7 repelling beads joined by 11 springs

Classical beads a to g move in three dimensions. Each of the springs ab, ae, bc, bd, be, bf, bg, cd, de, df, ef has the energy r²/2, and each of the 21 pairs of beads adds 1/r, r being their distance. Springs can cross. Enclose the lowest energy E₀.

Bounds are rounded outwards (lower ones down, upper ones up), the best c down, and energies in other dimensions up. Gaps come from the printed bounds.

For any w > 0, 1/r ≥ m(w) − wr²/2 with m = (3/2)w^(1/3), and equality at w = 1/r³. Giving each pair a weight w leaves Σ m(w) plus a quadratic form in the positions, with the matrix Ω = L − L(w), where L is the springs' graph Laplacian and L(w) that of the weights. So Ω ⪰ 0 proves E₀ ≥ Σ m(w).

Equal weights. The degrees are 2, 6, 2, 4, 4, 3, 1, and det(λ − L) = λ(λ − 1)(λ − 7)(λ² − 7λ + 9)(λ² − 7λ + 11). Its lowest nonzero root, 1, must cover the eigenvalue 7w of L(w), so w = 0.1428 (rounded down) and E₀ ≥ 16.46.

Paths. There are 11, 10 pairs at graph distances D = 1, 2. Try w = c/D³. By Cauchy–Schwarz a pair's r² is at most D times the sum of r² along a shortest path, so it loads each spring there by c/D², shared equally among such paths. The loads, divided by c, are
bg: 1 + 5/4 = 2.25
ab bc: 1 + 3/4 = 1.75
bf: 1 + 2/4 = 1.5
bd be: 1 + (3/2)/4 = 1.375
ae cd de: 1 + 1/4 = 1.25
df ef: 1 + (1/2)/4 = 1.125
Loads up to 1 keep Ω ⪰ 0, so c ≈ 0.4444. The unrounded c gives m ≈ 1.1447, 0.5724 and E₀ ≥ 18.31. Testing Ω directly allows c = 0.5714, for 19.91.

Free weights. E is convex in the Gram matrix of the beads, so its minimum in 6 dimensions is easy to find, and its unrounded distances give the best w, here rounded down.
pairs | D | r | w | m
ab bc | 1 | 1.282 | 0.474 | 1.16955
ae cd | 1 | 1.066 | 0.826 | 1.40740
bd be | 1 | 1.061 | 0.837 | 1.41362
bf | 1 | 1.211 | 0.562 | 1.23786
bg | 1 | 1.397 | 0.367 | 1.07394
de | 1 | 1.102 | 0.747 | 1.36102
df ef | 1 | 1.014 | 0.96 | 1.47973
ac | 2 | 2.340 | 0.078 | 0.64090
ad ce | 2 | 1.927 | 0.139 | 0.77702
af cf | 2 | 1.901 | 0.145 | 0.78804
ag cg | 2 | 2.083 | 0.11 | 0.71871
dg eg | 2 | 2.361 | 0.0759 | 0.63509
fg | 2 | 2.326 | 0.0794 | 0.64471
Ω has the diagonal 0.228, 2.449, 0.228, 0.415, 0.415, 0.149, 0.182, and exact elimination finds only the positive pivots 0.228, 1.24, 0.104, 0.009, 0.004, 0.001. So E₀ ≥ 21.7367. Weights of 14 digits (<0.01 s) give 21.746716, and with the best of 150 descents in 3D,
21.746716 ≤ E₀ ≤ 21.746717.

Relative to the upper bound, the gap is 24% with equal weights, 16% with paths, 8.4% with the best c and under 0.0001% with free weights. The relaxed optimum spans 3 dimensions (numerically), with Σx² = 3.97, 3.34, 1.23 along its principal axes. The best energies found in 1D (27.3906) and in 2D (21.9221) obey the same bound.